Charge transfer with three strictly correlated electrons on 6 sites of a triangular lattice

A finite lattice model has three electrons, at most one per site. Along two unit vectors at 60°, the sites are A (2,0), B (1,1), C (1,2), D (1,3), E (0,4), F (1,4):

   A
  B
   C
    D
   E F

The Coulomb pair energy 120/r is rounded to w = 120, 69, 60, 45, 40, 35, 33 at squared distances r² = 1, 3, 4, 7, 9, 12, 13. For 0 ≤ x ≤ 0.8 the mean occupations are ρ = A 0.6, B 0.5, C x, D 0.8 − x, E 0.6, F 0.5. A plan is a mixture of configurations (lists of occupied sites) with these means, and V(x) is the least mean repulsion of any plan.

The pair energies are
    B   C   D   E   F
A 120  69  45  35  33
B     120  60  45  40
C         120  69  60
D             120 120
E                 120

Lower bounds. For a potential u on the sites, let c be the least of repulsion minus summed u over the 20 configurations. Averaging over a plan gives V(x) ≥ c + Σ u_i ρ_i(x), a line of slope u_C − u_D. Each u below is optimal at the stated x, and a configuration that attains c is in brackets.
1. At x = 0, u = (6, 31, 0, 33, 18, 13) has c = 193 − 50 = 143 (ABF) and Σuρ = 62.8 − 33x, so V ≥ 205.8 − 33x.
2. At x = 0.8, u = (0, 58, 31, 25, 16, 5) has c = 200 − 74 = 126 (ABE) and Σuρ = 61.1 + 6x, so V ≥ 187.1 + 6x.
3. Lines 1 and 2 cross at x ≈ 0.48, where u = (2, 27, 0, 27, 18, 7) has c = 200 − 47 = 153 (ABE) and Σuρ = 50.6 − 27x, so V ≥ 203.6 − 27x.
4. Lines 1 and 3 cross at x ≈ 0.37, where u = (6, 31, 0, 31, 18, 11) has c = 200 − 55 = 145 (ABE) and Σuρ = 60.2 − 31x, so V ≥ 205.2 − 31x.

Upper bounds. At both ends, and wherever the highest line changes, a plan attains it:
x = 0: 0.5 ADE + 0.3 BDF + 0.1 ABF + 0.1 BEF costs 0.5·200 + 0.3·220 + 0.1·193 + 0.1·205 = 205.8.
Lines 1 and 4, x = 0.6/2 = 0.3: 0.3 ACF + 0.3 BDE + 0.2 ADE + 0.1 ABF + 0.1 BEF costs 0.3·162 + 0.3·225 + 0.2·200 + 0.1·193 + 0.1·205 = 195.9.
Lines 4 and 3, x = 1.6/4 = 0.4: 0.4 ACF + 0.3 BDE + 0.1 ABE + 0.1 ADE + 0.1 BEF costs 0.4·162 + 0.3·225 + 0.1·200 + 0.1·200 + 0.1·205 = 192.8.
Lines 3 and 2, x = 16.5/33 = 0.5: 0.4 ACF + 0.3 BDE + 0.1 ABE + 0.1 ACE + 0.1 BEF costs 0.4·162 + 0.3·225 + 0.1·200 + 0.1·173 + 0.1·205 = 190.1.
x = 0.8: 0.4 ACE + 0.3 BCF + 0.1 ABE + 0.1 ACF + 0.1 BEF costs 0.4·173 + 0.3·220 + 0.1·200 + 0.1·162 + 0.1·205 = 191.9.
Mixing neighbouring plans attains it in between, so V is exact throughout. Its greatest sag below its end-to-end chord is 7.01, and relative to that the largest gap was 9.7% with 2 lines and 1.9% with 3.

At a kink two potentials are optimal, so their difference stops a combination of counts n from fluctuating:
x | slope | in every optimal plan
0.3 | −33 → −31 | n(DF) = 1
0.4 | −31 → −27 | n(CE) = 1
0.5 | −27 → 6 | n(BC) = 1
For any bias b between −27 and 6, V(x) − bx is least at x = 0.5.